Temple and Schur bounds for Ni₃Mn as a cubane

Sites 1, 3, 4 are Ni²⁺ (s = 1); site 2 is Mn²⁺ (s = 5/2). H = Σ J Sᵢ·Sⱼ over 6 bonds (model values, cm⁻¹):
J = 14 on 2–3
J = 12 on 1–2, 2–4
J = 9 on 1–3
J = 8 on 3–4
J = 6 on 1–4
Bound E(S), the lowest energy of total spin S, and find the ground state's spin.

Bounds are rounded outwards (lower ones down, upper ones up), and the squared elements w and the terms of Schur's sum are rounded up. Errors and differences come from the printed numbers.

With S(…) summing spins, H is H₀ = 6 S₁·S₄ + 8 S(1,4)·S₃ + 12 S(1,3,4)·S₂ plus V = S₁·S₃ + 2 S₂·S₃. If S(1,4) and S(1,3,4) have spins a and b, H₀ has Kambe's levels ε = −a(a+1) − 2 b(b+1) + 6 S(S+1) − 72.5. Piece by piece,
  S₃·S(1,2) ≥ −1×(7/2 + 1) = −4.5
  S₂·S₃ ≥ −1×(5/2 + 1) = −3.5
Pairs in several pieces get their full J: 2×1 = 2 on 2–3. So V ≥ −4.5 − 3.5 = −8.

By Weyl, a sector's nth level is at least its nth ε − 8; ρ is this bound for n = 2. Its first Kambe state has ⟨H⟩ = η ≥ E, where each bond of V adds J × projection factors × the dot product of the groups it joins. V's squared elements w to other states follow from 6j symbols, and only nonzero ones are listed. Temple gives E ≥ η − Σw/(ρ − η) if η < ρ. The Schur complement gives E ≥ L if L < ρ and Σ w/(ε − 8 − L) ≤ η − L.

S = 1/2, 3 multiplets: (a, b) = (2, 3) at ε = −98, (2, 2) at −86, (1, 2) at −82.
  η = −98 + 1×(1/2)×2 + 2×(1/3)×(−10) = −311/3, between −103.666667 and −103.666666, and ρ = −94.
  To (2, 2) at −86: w = 2²×7/18 < 1.55556
  Temple: E ≥ −103.666667 − 1.55556/9.666666 ≥ −103.828.
  Schur: L = −103.825 works, as 1.55556/9.825 ≤ 0.158327 ≤ 0.158333.

S = 3/2, 6 multiplets: (a, b) = (2, 3) at ε = −80, (2, 2) at −68, (1, 2) at −64, (2, 1) at −60, …
  η = −80 + 1×(1/2)×2 + 2×(1/3)×(−17/2) = −254/3, between −84.6667 and −84.6666, and ρ = −76.
  To (2, 2) at −68: w = 2²×64/45 < 5.689
  Temple: E ≥ −84.6667 − 5.689/8.6666 ≥ −85.324.
  Schur: L = −85.28 works, as 5.689/9.28 ≤ 0.6131 ≤ 0.6133.

Diagonalization certifies −103.771146 ≤ E(1/2) ≤ −103.771145. Errors from that upper end, relative to η − E ≈ −103.666666 + 103.771145 = 0.104479, with Schur and Ritz keeping the lowest Kambe states exactly:
  Weyl: ≥ −106 (2133%)
  Temple: ≥ −103.828 (54%)
  1 state: ≥ −103.825 (52%), ≤ −103.666666 (100%)
  2 states: ≥ −103.771183 (0.036%), ≤ −103.77080 (0.33%)
Second-order perturbation theory, −103.666666 − 1.55556/12 ≈ −103.796, is too low by 24% of η − E.

For other spins Weyl gives E(5/2) ≥ −58 from (2, 3), E(7/2) ≥ −16 from (2, 3), E(9/2) ≥ 38 from (2, 3), and no less for the rest. So S = 1/2 is lowest, by between −85.28 + 103.771145 = 18.491145 and −84.6666 + 103.771146 = 19.104546 cm⁻¹.